Entropy of a four-state model with exclusions up to second neighbours on the square lattice

Each site of the infinite square lattice is in one of the states a, b, c, d. Horizontal, vertical and diagonal neighbours may not form the pairs ad, bd, cc or dd, in either order. All allowed configurations have weight 1. Bound κ = lim Z^(1/N), where Z sums these weights on a rectangle of N sites with free boundaries. The entropy per site is ln κ.

Bounds are rounded outwards (lower ones down, upper ones up), and the gaps between them come from the printed numbers.

Let λₙ and μₙ be the growth factors of Z per row on an open strip and on a cylinder, with rows of n sites. Building Z column by column instead uses a matrix S that is symmetric, because the weights are mirror symmetric. Rayleigh's principle for S, with half of a strip as trial vector, gives κ^(n−m) ≥ λₙ/λₘ for odd m < n, and tr Sⁿ gives κⁿ ≤ μₙ for even n (Calkin–Wilf).

Each growth factor is the top eigenvalue of a transfer matrix T. Rows equivalent under spatial symmetry or exchanging a with b form one class, as do those joined by a slash, which continue alike. Entry (i, j) sums the weights of all rows of class j that can follow one of class i. Rows that are forbidden, or that nothing can follow, are left out.

Strip of 1, on a, c, d: T = [2 1 0; 2 0 1; 0 1 0] has the characteristic factor x³ − 2x² − 3x + 2, so λ₁ ≈ 2.8136.
Strip of 2, on aa, ab, ac: T = [2 2 4; 2 2 4; 2 2 0] has the characteristic factor x² − 4x − 16, so λ₂ = 2 + 2√5 ≈ 6.4721. Closing it changes nothing, so μ₂ = λ₂.
Strip of 3, on aaa/aab/aba, aac/abc, aca/acb/cac: T = [8 8 6; 8 4 0; 8 0 0] has the characteristic factor x³ − 12x² − 80x + 192, so λ₃ ≈ 16.205.
Cylinder of 3, on aaa/aab, aac/abc: T = [8 12; 8 0], so μ₃ = 4 + 4√7 ≈ 14.583.
Strip of 4, on aaaa/aaab/aaba/aabb/abab/abba, aaac/aabc/abac/abbc, aaca/aacb/abca/abcb, acac/acbc/caac/cabc: T = [16 16 16 12; 16 8 8 0; 16 8 0 0; 16 0 0 0] maps (47, 30, 25, 19) to (1860, 1192, 992, 752), so 1860/47 ≤ λ₄ ≤ 1192/30. Numerically, λ₄ ≈ 39.627.
Cylinder of 4, on aaaa/aaab/aabb/abab, aaac/aabc/abac, acac/acbc: T = [16 32 8; 16 8 0; 16 0 0] has the characteristic factor x³ − 24x² − 512x + 1024, so μ₄ ≈ 37.067.

Each eigenvalue lies between a Rayleigh quotient and the largest ratio (Tv)ᵢ/vᵢ of a positive vector (Collatz–Wielandt), and what follows uses those enclosures unrounded, or the exact values. The table takes the best m, and gives the least gap so far in ln κ over the entropy, Δ ≈ 0.901 per site. The time at n = 5 includes finding μ₅.
n | m | κ ≥ | κ ≤ | gap/Δ | time
2 | 1 | 2.3002 | 2.5441 | 11% | <0.01 s
3 | 1 | 2.3999 | – | 6.5% | <0.01 s
4 | 3 | 2.4452 | 2.4675 | 1.0% | <0.01 s
5 | 3 | 2.4572 | – | 0.46% | 0.02 s
6 | 5 | 2.4591 | 2.4627 | 0.16% | 0.06 s
7 | 5 | 2.4612 | – | 0.068% | 0.04 s
8 | 7 | 2.461608 | 2.462181 | 0.026% | 2 s
9 | 7 | 2.46197 | – | 0.0095% | 1 s

Parity matters here: λ₃/λ₂ = 2.504 exceeds κ and μ₃^(1/3) = 2.443 is below κ. The trial vector may also weight the states a, b, c, d along each side of the strip: (5, 5, 3, 0) lifts λ₂/λ₁ from 2.3002 to 2.4606, and (2, 5, 2, 1) lifts √(λ₅/λ₃) from 2.457235 to 2.462119.

Altogether 2.462119 ≤ κ ≤ 2.462181, so 0.901022 ≤ ln κ ≤ 0.901048. With activities exp(∓0.02) for state c, μ₈ gives κ ≤ 2.456627 and κ ≤ 2.467782. By convexity, with κ ≥ 2.462119, its share ρ of the sites obeys 0.1116 ≤ ρ ≤ 0.1149.